Three strictly correlated electrons in a dome-shaped cloud with a dome-shaped core

In continuous three-dimensional space, three electrons have a density ρ that is the sum of a part ∝ (1 − r²/4) for r < 2, holding 0.5, and a part ∝ √(1 − r²/36) for r < 6, holding 2.5. Pairs at distance d repel with w = exp(−d/2)/d. V is the least mean repulsion of any plan, a joint distribution of the 3 positions with density ρ.

Bounds on V are rounded outwards (lower ones down, upper ones up), and percentages come from the printed numbers unless stated otherwise.

A first bound uses only ∫r²ρ = 0.5·(12/7) + 2.5·18 = 321/7. As Σ_{i<j} d² = 3Σ|r_i|² − |Σr_i|², the mean d² of the 3 pairs is at most 1·(321/7) ≈ 45.9, and since w is falling and convex in d², V is at least 3 times w at that d²: V ≥ 0.0149.

Upper bounds. The mean number N(r) within r is 1, 2 at r = 3.02, 4.57. Cut ρ into 1200 thin shells of equal weight, deal them into 400 equally likely configurations, optimize each one's angles and rotate it at random. Placing electrons at N(r) = t, 1 + t, 2 + t for 0 < t < 1 gives V ≤ 0.029782, the zigzag t, 2 − t, 2 + t gives 0.025319, and annealing the deal gives 0.024210 (3 s).

Lower bounds. Suppose w ≥ g = u(r) + u(r′) + Σ_{l≤L} K_l(r, r′) P_l(cos θ) at all radii and mutual angles θ, where each kernel K_l is positive semidefinite. Summed over all pairs and self-pairs, its term is a sum of squared multipole moments, which average at least those of ρ (zero for l > 0). So V ≥ 2∫ρu + ½∬ρρK₀ − ½Σ∫ρK_l(r, r). A semidefinite program finds g in 16 radial splines, and interval arithmetic checks it everywhere, lowering it slightly where needed. Gaps to the best plan are relative to its repulsion:
L | unknowns | V ≥ | gap | time | g at r = r′ = 3.9
0 | 136 | 0.015691 | 35% | 3 s | 0.00259
1 | 272 | 0.024169 | 0.17% | 5 s | 0.00994 + 0.01033 cos θ
2 | 408 | no gain | 0.17% | 4 s | 0.00993 + 0.01029 cos θ
3 | 544 | no gain | 0.17% | 6 s | 0.00994 + 0.01031 cos θ
Terms of g under 0.000005 in size are left out.

So 0.024169 ≤ V ≤ 0.024210. What follows is uncertified. In the best plan, multipole fluctuations account for 31% of the unrounded gap (l = 0) and 16% (l = 1). The rest is any other l, w − g on the plan's pairs, and discretization.

The bound's derivative approximates the Kantorovich potential v = δV/δρ; a trap −v would balance the repulsion. The last three columns are averages over the best plan, for an electron at r and for the count within r:
r | N(r) | ρ | v − v(5.6) | outward force | distance to nearest neighbour | count's variance
1.1 | 0.20 | 0.031 | 0.0456 | 0.0091 | 5.8 | 0.16
1.8 | 0.58 | 0.012 | 0.0382 | 0.011 | 5.6 | 0.24
2.8 | 0.90 | 0.0041 | 0.0264 | 0.012 | 5.4 | 0.17
3.4 | 1.19 | 0.0039 | 0.0194 | 0.011 | 5.6 | 0.16
3.9 | 1.50 | 0.0036 | 0.0140 | 0.010 | 5.6 | 0.64
4.3 | 1.79 | 0.0033 | 0.0100 | 0.0095 | 5.6 | 0.74
4.7 | 2.11 | 0.0029 | 0.00649 | 0.0084 | 5.7 | 0.75
5.1 | 2.43 | 0.0025 | 0.00334 | 0.0073 | 5.8 | 0.59
5.6 | 2.81 | 0.0017 | 0 | 0.0060 | 6.2 | 0.25

How closely the rounded series for g follow w at r = r′ = 3.9:
θ | w | L = 1 | L = 2
15° | 0.59038 | 0.01992 | 0.01987
30° | 0.18052 | 0.01889 | 0.01884
45° | 0.07532 | 0.01724 | 0.01721
60° | 0.03648 | 0.01511 | 0.01508
75° | 0.01961 | 0.01261 | 0.01259
90° | 0.01150 | 0.00994 | 0.00993
105° | 0.00732 | 0.00727 | 0.00727
120° | 0.00505 | 0.00478 | 0.00479
150° | 0.00307 | 0.00099 | 0.00102
180° | 0.00260 | −0.00039 | −0.00036

Each program's dual is a relaxed pair distribution. In any plan 3 + 2⟨Σ_{i<j} P_l(cos θ)⟩ is a mean square, but these distributions need to keep it nonnegative only for l ≤ L:
l | L = 1 | L = 2 | plan
1 | 0.1 | 0.1 | 0.1
2 | 2.4 | 2.4 | 2.4
3 | 5 | 5 | 5
4 | 1.8 | 1.8 | 1.9
5 | 2.9 | 2.9 | 2.8
6 | 4 | 4 | 4

Some of the plan's configurations, as radii and angles from the outermost, with their repulsion before rounding:
5.4 at 0°, 5.4 at 104°, 0.86 at 128°: repulsion 0.0190
4.9 at 0°, 4.8 at 103°, 1.3 at 128°: repulsion 0.0226
4.5 at 0°, 4.4 at 104°, 1.6 at 127°: repulsion 0.0251
4.0 at 0°, 4.0 at 108°, 2.2 at 126°: repulsion 0.0277
3.7 at 0°, 3.5 at 114°, 2.8 at 121°: repulsion 0.0292